A rotor, row by row in Fourier space

(a) A particle on a ring has H = (p − 1/4)² + V on 2π-periodic functions, with p = −i d/dθ and V = −4 cos θ − 4 cos 3θ. Enclose its lowest energy E₀.
(b) As in (a), with H = (p − 1/3)² + V.

Bounds are rounded outwards (lower ones down, upper ones up). Gaps and percentages come from the rounded numbers as printed.

(a) On e^(inθ), H has the diagonal dₙ = (n − 1/4)², with −2 at distance 1 and −2 at distance 3. For weights wₙ > 0, 2|ab| ≤ ta² + b²/t with t = wₘ/wₙ on each link shows that H ≥ E if (dₙ − E)wₙ ≥ Σ|Hₙₘ|wₘ, summed over m ≠ n, in every row. Start from w = 1 and raise the weights to the least integers that work.

For E = −5 the weights are 2, 3, 4, 6, 5, 3, 2 at n = −3, …, 3:
  n = −3: (249/16)·2 = 249/8 ≥ 2(1 + 3) + 2(1 + 6) = 22
  n = −2: (161/16)·3 = 483/16 ≥ 2(2 + 4) + 2(1 + 5) = 24
  n = −1: (105/16)·4 = 105/4 ≥ 2(3 + 6) + 2(1 + 3) = 26
  n = 0: (81/16)·6 = 243/8 ≥ 2(4 + 5) + 2(2 + 2) = 26
  n = 1: (89/16)·5 = 445/16 ≥ 2(6 + 3) + 2(3 + 1) = 26
  n = 2: (129/16)·3 = 387/16 ≥ 2(5 + 2) + 2(4 + 1) = 24
  n = 3: (201/16)·2 = 201/8 ≥ 2(3 + 1) + 2(6 + 1) = 22
Further out w = 1, the left side is at least 305/16 and the right at most 18. So E₀ ≥ −5.

For E = −17/4 the weights are 2, 4, 8, 14, 25, 34, 30, 19, 10, 5, 2 at n = −5, …, 5:
  n = −5: (509/16)·2 = 509/8 ≥ 2(1 + 4) + 2(1 + 14) = 40
  n = −4: (357/16)·4 = 357/4 ≥ 2(2 + 8) + 2(1 + 25) = 72
  n = −3: (237/16)·8 = 237/2 ≥ 2(4 + 14) + 2(1 + 34) = 106
  n = −2: (149/16)·14 = 1043/8 ≥ 2(8 + 25) + 2(2 + 30) = 130
  n = −1: (93/16)·25 = 2325/16 ≥ 2(14 + 34) + 2(4 + 19) = 142
  n = 0: (69/16)·34 = 1173/8 ≥ 2(25 + 30) + 2(8 + 10) = 146
  n = 1: (77/16)·30 = 1155/8 ≥ 2(34 + 19) + 2(14 + 5) = 144
  n = 2: (117/16)·19 = 2223/16 ≥ 2(30 + 10) + 2(25 + 2) = 134
  n = 3: (189/16)·10 = 945/8 ≥ 2(19 + 5) + 2(34 + 1) = 118
  n = 4: (293/16)·5 = 1465/16 ≥ 2(10 + 2) + 2(30 + 1) = 86
  n = 5: (429/16)·2 = 429/8 ≥ 2(5 + 1) + 2(19 + 1) = 52
Further out w = 1, the left side is at least 597/16 and the right at most 28. So E₀ ≥ −17/4 = −4.25.

The amplitudes 1, 3, 5, 9, 13, 12, 7, 4, 2, 1 from n = −4 give E₀ ≤ [289/16 + 1521/16 + 2025/16 + 2025/16 + 169/16 + 81 + 2401/16 + 121 + 225/4 + 361/16 − 4(3 + 15 + 45 + 117 + 156 + 84 + 28 + 8 + 2) − 4(9 + 39 + 60 + 63 + 52 + 24 + 7)]/(1 + 9 + 25 + 81 + 169 + 144 + 49 + 16 + 4 + 1) = −32645/7984 < −4.088.

So −4.250 ≤ E₀ ≤ −4.088, a gap of 4.2% of the zero-point energy (3.88). Numerically (uncertified) E₀ ≈ −4.1223. On the same scale the lower bounds −5.000 and −4.250 miss it by 23% and 3.3%, and the upper by 0.88%.

(b) On e^(inθ), H has the diagonal dₙ = (n − 1/3)², with −2 at distance 1 and −2 at distance 3.

For E = −5 the weights are 2, 3, 4, 4, 3, 2 at n = −2, …, 3:
  n = −2: (94/9)·2 = 188/9 ≥ 2(1 + 3) + 2(1 + 4) = 18
  n = −1: (61/9)·3 = 61/3 ≥ 2(2 + 4) + 2(1 + 3) = 20
  n = 0: (46/9)·4 = 184/9 ≥ 2(3 + 4) + 2(1 + 2) = 20
  n = 1: (49/9)·4 = 196/9 ≥ 2(4 + 3) + 2(2 + 1) = 20
  n = 2: (70/9)·3 = 70/3 ≥ 2(4 + 2) + 2(3 + 1) = 20
  n = 3: (109/9)·2 = 218/9 ≥ 2(3 + 1) + 2(4 + 1) = 18
Further out w = 1, the left side is at least 145/9 and the right at most 16. So E₀ ≥ −5.

For E = −17/4 the weights are 3, 6, 11, 20, 28, 26, 17, 9, 5, 2 at n = −4, …, 5:
  n = −4: (829/36)·3 = 829/12 ≥ 2(1 + 6) + 2(1 + 20) = 56
  n = −3: (553/36)·6 = 553/6 ≥ 2(3 + 11) + 2(1 + 28) = 86
  n = −2: (349/36)·11 = 3839/36 ≥ 2(6 + 20) + 2(1 + 26) = 106
  n = −1: (217/36)·20 = 1085/9 ≥ 2(11 + 28) + 2(3 + 17) = 118
  n = 0: (157/36)·28 = 1099/9 ≥ 2(20 + 26) + 2(6 + 9) = 122
  n = 1: (169/36)·26 = 2197/18 ≥ 2(28 + 17) + 2(11 + 5) = 122
  n = 2: (253/36)·17 = 4301/36 ≥ 2(26 + 9) + 2(20 + 2) = 114
  n = 3: (409/36)·9 = 409/4 ≥ 2(17 + 5) + 2(28 + 1) = 102
  n = 4: (637/36)·5 = 3185/36 ≥ 2(9 + 2) + 2(26 + 1) = 76
  n = 5: (937/36)·2 = 937/18 ≥ 2(5 + 1) + 2(17 + 1) = 48
Further out w = 1, the left side is at least 1177/36 and the right at most 32. So E₀ ≥ −17/4 = −4.25.

The amplitudes 1, 3, 5, 9, 13, 12, 7, 4, 2, 1 from n = −4 give E₀ ≤ [169/9 + 100 + 1225/9 + 144 + 169/9 + 64 + 1225/9 + 1024/9 + 484/9 + 196/9 − 4(3 + 15 + 45 + 117 + 156 + 84 + 28 + 8 + 2) − 4(9 + 39 + 60 + 63 + 52 + 24 + 7)]/(1 + 9 + 25 + 81 + 169 + 144 + 49 + 16 + 4 + 1) = −18368/4491 < −4.089.

So −4.250 ≤ E₀ ≤ −4.089, a gap of 4.1% of the zero-point energy (3.88). Numerically (uncertified) E₀ ≈ −4.1223. On the same scale the lower bounds −5.000 and −4.250 miss it by 23% and 3.3%, and the upper by 0.86%.